A Robin wall in a quadratic-plus-quartic potential

(a) A particle on x > 0, with ψ′(0) = −2ψ(0), has H = −d²/dx² + V with V = x⁴/2 − 2x² (ħ²/2m = 1). Enclose its lowest energy E₀.
(b) As in (a), with V = x⁴ − 2x².
(c) As in (a), with V = 2x⁴ − 2x².

Bounds are rounded outwards (lower ones down, upper ones up). Gaps and percentages come from the rounded numbers as printed.

(a) The energy is ∫(ψ′² + Vψ²) − 2ψ(0)². Completing the square with any W gives ∫((ψ′ + Wψ)² + Uψ²), with U = V + W′ − W², plus a boundary term. The boundary term is (W(0) − 2)ψ(0)², so W(0) = 2 gives E₀ ≥ inf U.

For W = 2, U = x⁴/2 − 2x² − 4, and
  U + 6 = x⁴/2 − 2x² + 2 = (1/2)(x² − 2)² ≥ 0
so E₀ ≥ −6.

With W = 2 + ax, inf U is largest near a = −0.443. For W = 2 − 7x/15, U = x⁴/2 − 2x² − 7/15 − (49x²/225 − 28x/15 + 4), and
  U + 179/40 = x⁴/2 − 499x²/225 + 28x/15 + 1/120 = (x − 5/4)²(x²/2 + 752x/625 + 2/375) + 117x³/2500 + 131x²/36000 ≥ 0
so E₀ ≥ −179/40 = −4.475.

With W = 2 + ax + bx², inf U is largest near a = −0.273 and b = −0.551. For W = 2 − 3x/11 − 11x²/20, U = x⁴/2 − 2x² − 11x/10 − 3/11 − (121x⁴/400 + 3x³/10 − 1286x²/605 − 12x/11 + 4), and
  U + 171/40 = (79/400)x²(x − 60/79)² + (1/110)(x − 1/2)² + 249x²/95590 ≥ 0
so E₀ ≥ −171/40 = −4.275.

Upper bound. In this form of the energy a trial state needs no condition at 0. Take ψ = (1 + x/8)φ with φ = e^(−2x), so that ψ′/φ = −x/4 − 15/8. Averaging over the normalized φ², ⟨xⁿ⁺¹⟩/⟨xⁿ⟩ = (n + 1)/4, so ⟨x⟩ = 1/4, ⟨x²⟩ = 1/8, ⟨x³⟩ = 3/32, ⟨x⁴⟩ = 3/32, ⟨x⁵⟩ = 15/128 and ⟨x⁶⟩ = 45/256. Then
  norm = ⟨x²/64 + x/4 + 1⟩ = 1/512 + 1/16 + 1 = 545/512
  kinetic = ⟨x²/16 + 15x/16 + 225/64⟩ = 1/128 + 15/64 + 225/64 = 481/128
  potential = ⟨x⁶/128 + x⁵/8 + 15x⁴/32 − x³/2 − 2x²⟩ = 45/32768 + 15/1024 + 45/1024 − 3/64 − 1/4 = −7763/32768
Also ψ(0)²/∫φ² = 4, so E₀ ≤ (481/128 − 7763/32768 − 8)/(545/512) < −4.207.

So −4.275 ≤ E₀ ≤ −4.207, a gap of 3.8% of the height above the sum of min V and the bare contact level (1.78). Numerically (uncertified) E₀ ≈ −4.2206. On the same scale the lower bounds −6.000, −4.475 and −4.275 miss it by 100%, 14% and 3.1%, and the upper by 0.76%.

(b) The boundary term is (W(0) − 2)ψ(0)², so W(0) = 2 gives E₀ ≥ inf U.

For W = 2, U = x⁴ − 2x² − 4, and
  U + 5 = x⁴ − 2x² + 1 = (x² − 1)² ≥ 0
so E₀ ≥ −5.

With W = 2 + ax, inf U is largest near a = −0.289. For W = 2 − 3x/10, U = x⁴ − 2x² − 3/10 − (9x²/100 − 6x/5 + 4), and
  U + 43/10 = x⁴ − 209x²/100 + 6x/5 = x²(x − 1)² + 2x(x − 309/400)² + 519x/80000 ≥ 0
so E₀ ≥ −43/10 = −4.3.

With W = 2 + ax + bx², inf U is largest near a = −0.242 and b = −0.347. For W = 2 − x/4 − x²/4, U = x⁴ − 2x² − x/2 − 1/4 − (x⁴/16 + x³/8 − 15x²/16 − x + 4), and
  U + 17/4 = 15x⁴/16 − x³/8 − 17x²/16 + x/2 = x(x − 2/3)²(15x/16 + 9/8) + x²/48 ≥ 0
so E₀ ≥ −17/4 = −4.25.

Upper bound. Take ψ = φ = e^(−2x), so that ψ′/φ = −2. Averaging over the normalized φ², ⟨xⁿ⁺¹⟩/⟨xⁿ⟩ = (n + 1)/4, so ⟨x²⟩ = 1/8 and ⟨x⁴⟩ = 3/32. Then
  kinetic = 4
  potential = ⟨x⁴ − 2x²⟩ = 3/32 − 1/4 = −5/32
Also ψ(0)²/∫φ² = 4, so E₀ ≤ (4 − 5/32 − 8) = −133/32 < −4.156.

So −4.250 ≤ E₀ ≤ −4.156, a gap of 11% of the height above the sum of min V and the bare contact level (0.833). Numerically (uncertified) E₀ ≈ −4.1669. On the same scale the lower bounds −5.000, −4.300 and −4.250 miss it by 100%, 16% and 10%, and the upper by 1.3%.

(c) The boundary term is (W(0) − 2)ψ(0)², so W(0) = 2 gives E₀ ≥ inf U.

For W = 2, U = 2x⁴ − 2x² − 4, and
  U + 9/2 = 2x⁴ − 2x² + 1/2 = 2(x² − 1/2)² ≥ 0
so E₀ ≥ −9/2 = −4.5.

With W = 2 + ax, inf U is largest near a = −0.198. For W = 2 − x/5, U = 2x⁴ − 2x² − 1/5 − (x²/25 − 4x/5 + 4), and
  U + 21/5 = 2x⁴ − 51x²/25 + 4x/5 = x(x − 3/5)²(2x + 39/20) + (9/20)x(x − 7/15)² ≥ 0
so E₀ ≥ −21/5 = −4.2.

Upper bound. Take ψ = (1 + x/2)φ with φ = e^(−5x/2), so that ψ′/φ = −5x/4 − 2. Averaging over the normalized φ², ⟨xⁿ⁺¹⟩/⟨xⁿ⟩ = (n + 1)/5, so ⟨x⟩ = 1/5, ⟨x²⟩ = 2/25, ⟨x³⟩ = 6/125, ⟨x⁴⟩ = 24/625, ⟨x⁵⟩ = 24/625 and ⟨x⁶⟩ = 144/3125. Then
  norm = ⟨x²/4 + x + 1⟩ = 1/50 + 1/5 + 1 = 61/50
  kinetic = ⟨25x²/16 + 5x + 4⟩ = 1/8 + 1 + 4 = 41/8
  potential = ⟨x⁶/2 + 2x⁵ + 3x⁴/2 − 2x³ − 2x²⟩ = 72/3125 + 48/625 + 36/625 − 12/125 − 4/25 = −308/3125
Also ψ(0)²/∫φ² = 5, so E₀ ≤ (41/8 − 308/3125 − 10)/(61/50) < −4.076.

So −4.200 ≤ E₀ ≤ −4.076, a gap of 31% of the height above the sum of min V and the bare contact level (0.403). Numerically (uncertified) E₀ ≈ −4.0966. On the same scale the lower bounds −4.500 and −4.200 miss it by 100% and 26%, and the upper by 5.1%.